A ground-state mean from energy bounds: the Ising model in a tilted field on an infinite comb

Each site has a spin ½ with Pauli matrices X, Y, Z, and a string is a product of these. H is the sum of h over all shifts of the site numbers by multiples of 2. Its ground-state energy is e₀ for each copy of h. Enclose ⟨O⟩ in any ground state that those shifts leave unchanged, for
  (a) h = −Z₁Z₂ − Z₁Z₃ − 2X₁ − 2X₂ − Z₁ − Z₂
    O = Z₁ + Z₂
  (b) h = −3Z₁Z₂ − 2Z₁Z₃ − 2X₁ − 2X₂ − 2Z₁ − Z₂
    O = X₁ + X₂
  (c) h = −2Z₁Z₂ − 2Z₁Z₃ − X₁ − X₂ − Z₁ − Z₂
    O = Z₁ + Z₂

Bounds are rounded outwards (lower ones down, upper ones up). Percentages come from the rounded numbers as printed.

(a) For an upper bound, take the state (unnormalized, with Z = 1 on ↑), repeated every two sites:
  7|↑↑⟩ + 3|↑↓⟩ + 2|↓↑⟩ + |↓↓⟩ on sites 1 and 2, with ⟨X₁⟩ = 34/63, ⟨Z₁⟩ = 53/63, ⟨X₂⟩ = 46/63, ⟨Z₂⟩ = 43/63, ⟨Z₁Z₂⟩ = 37/63
A term's mean is the product of its parts' means in the blocks. This gives ⟨h⟩ = −37/63 − (53/63)·(53/63) − 2·(34/63) − 2·(46/63) − 53/63 − 43/63 ≤ −5.3585.

From here on, consider only states that H's shifts leave unchanged, so that a string and its shifts have the same mean. If K = h + λO has ⟨K⟩ ≥ L in every such state, then in a ground state λ⟨O⟩ is at least L minus the trial energy.

For λ = 1, K = −Z₁Z₂ − Z₁Z₃ − 2X₁ − 2X₂. On any set of mutually anticommuting strings P, Σ⟨P⟩² ≤ 1, because the operator Σ⟨P⟩P has the mean Σ⟨P⟩² and squares to that same number. These inequalities can be added with weights. The weighted sets
  1 × {Z₁Z₂, X₂}
  1 × {Z₁Z₃, X₁}
add up to ⟨Z₁Z₂⟩² + ⟨Z₁Z₃⟩² + ⟨X₁⟩² + ⟨X₂⟩² ≤ 2. By Cauchy–Schwarz, with each squared coupling divided by its coefficient in that sum,
  ⟨K⟩² ≤ 2·(1 + 1 + 4 + 4) = 20,
so ⟨O⟩ ≥ (−√20 + 5.3585) ≥ 0.886.

For λ = −2, K = −Z₁Z₂ − Z₁Z₃ − 2X₁ − 2X₂ − 3Z₁ − 3Z₂. The weighted sets
  3 × {X₁, Z₁}
  3 × {X₂, Z₂}
  1 × {Z₁Z₂, X₂}
  1 × {Z₁Z₃, X₁}
add up to ⟨Z₁Z₂⟩² + ⟨Z₁Z₃⟩² + 4⟨X₁⟩² + 4⟨X₂⟩² + 3⟨Z₁⟩² + 3⟨Z₂⟩² ≤ 8. By Cauchy–Schwarz,
  ⟨K⟩² ≤ 8·(1 + 1 + 4/4 + 4/4 + 9/3 + 9/3) = 80,
so ⟨O⟩ ≤ (√80 − 5.3585)/2 ≤ 1.793.

Hence 0.886 ≤ ⟨O⟩ ≤ 1.793, which is 23% of [−2, 2]. Numerically (uncertified, on a ring of 12 sites) ⟨O⟩ ≈ 1.513.

(b) For an upper bound, take these blocks side by side, repeated every two sites:
  7|↑⟩ + |↓⟩ on site 1, with ⟨X₁⟩ = 7/25, ⟨Z₁⟩ = 24/25
  4|↑⟩ + |↓⟩ on site 2, with ⟨X₂⟩ = 8/17, ⟨Z₂⟩ = 15/17
This gives ⟨h⟩ = −3·(24/25)·(15/17) − 2·(24/25)·(24/25) − 2·(7/25) − 2·(8/17) − 2·(24/25) − 15/17 ≤ −8.6879.

For λ = 1, K = −3Z₁Z₂ − 2Z₁Z₃ − X₁ − X₂ − 2Z₁ − Z₂. The weighted sets
  2 × {X₁, Z₁}
  1 × {X₂, Z₂}
  3 × {Z₁Z₂, X₂}
  2 × {Z₁Z₃, X₁}
add up to 3⟨Z₁Z₂⟩² + 2⟨Z₁Z₃⟩² + 4⟨X₁⟩² + 4⟨X₂⟩² + 2⟨Z₁⟩² + ⟨Z₂⟩² ≤ 8. By Cauchy–Schwarz,
  ⟨K⟩² ≤ 8·(9/3 + 4/2 + 1/4 + 1/4 + 4/2 + 1) = 68,
so ⟨O⟩ ≥ (−√68 + 8.6879) ≥ 0.441.

For λ = −3/2, K = −3Z₁Z₂ − 2Z₁Z₃ − (7/2)X₁ − (7/2)X₂ − 2Z₁ − Z₂. The weighted sets
  2 × {X₁, Z₁}
  1 × {X₂, Z₂}
  3 × {Z₁Z₂, X₂}
  2 × {Z₁Z₃, X₁}
add up to 3⟨Z₁Z₂⟩² + 2⟨Z₁Z₃⟩² + 4⟨X₁⟩² + 4⟨X₂⟩² + 2⟨Z₁⟩² + ⟨Z₂⟩² ≤ 8. By Cauchy–Schwarz,
  ⟨K⟩² ≤ 8·(9/3 + 4/2 + (49/4)/4 + (49/4)/4 + 4/2 + 1) = 113,
so ⟨O⟩ ≤ (√113 − 8.6879)/(3/2) ≤ 1.295.

Hence 0.441 ≤ ⟨O⟩ ≤ 1.295, which is 21% of [−2, 2]. Numerically ⟨O⟩ ≈ 0.694.

(c) For an upper bound, start from the state with Z₁ = Z₂ = 1, repeated every two sites. With c = cos θ and s = sin θ, U = exp(iθG/2) has U†PU = cP + i·sPG if P anticommutes with G. Apply U, with all its repeats, in turn for
  G = Y₂, c₁ = 24/25, s₁ = −7/25
  G = Y₁, c₂ = 40/41, s₂ = −9/41
Only products of the fixed strings have nonzero means in the starting state, so ⟨Z₁Z₂⟩ = c₁c₂ = 192/205, ⟨Z₁Z₃⟩ = c₂² = 1600/1681, ⟨X₁⟩ = −s₂ = 9/41, ⟨X₂⟩ = −s₁ = 7/25, ⟨Z₁⟩ = c₂ = 40/41, ⟨Z₂⟩ = c₁ = 24/25. This gives ⟨h⟩ = −2·(192/205) − 2·(1600/1681) − 9/41 − 7/25 − 40/41 − 24/25 ≤ −6.2119.

For λ = 1, K = −2Z₁Z₂ − 2Z₁Z₃ − X₁ − X₂. The weighted sets
  1 × {Z₁Z₂, X₂}
  1 × {Z₁Z₃, X₁}
add up to ⟨Z₁Z₂⟩² + ⟨Z₁Z₃⟩² + ⟨X₁⟩² + ⟨X₂⟩² ≤ 2. By Cauchy–Schwarz,
  ⟨K⟩² ≤ 2·(4 + 4 + 1 + 1) = 20,
so ⟨O⟩ ≥ (−√20 + 6.2119) ≥ 1.739.

For λ = −4, K = −2Z₁Z₂ − 2Z₁Z₃ − X₁ − X₂ − 5Z₁ − 5Z₂. The weighted sets
  5 × {X₁, Z₁}
  5 × {X₂, Z₂}
  2 × {Z₁Z₂, X₂}
  2 × {Z₁Z₃, X₁}
add up to 2⟨Z₁Z₂⟩² + 2⟨Z₁Z₃⟩² + 7⟨X₁⟩² + 7⟨X₂⟩² + 5⟨Z₁⟩² + 5⟨Z₂⟩² ≤ 14. By Cauchy–Schwarz,
  ⟨K⟩² ≤ 14·(4/2 + 4/2 + 1/7 + 1/7 + 25/5 + 25/5) = 200,
so ⟨O⟩ ≤ (√200 − 6.2119)/4 ≤ 1.983.

Hence 1.739 ≤ ⟨O⟩ ≤ 1.983, which is 6.1% of [−2, 2]. Numerically ⟨O⟩ ≈ 1.937.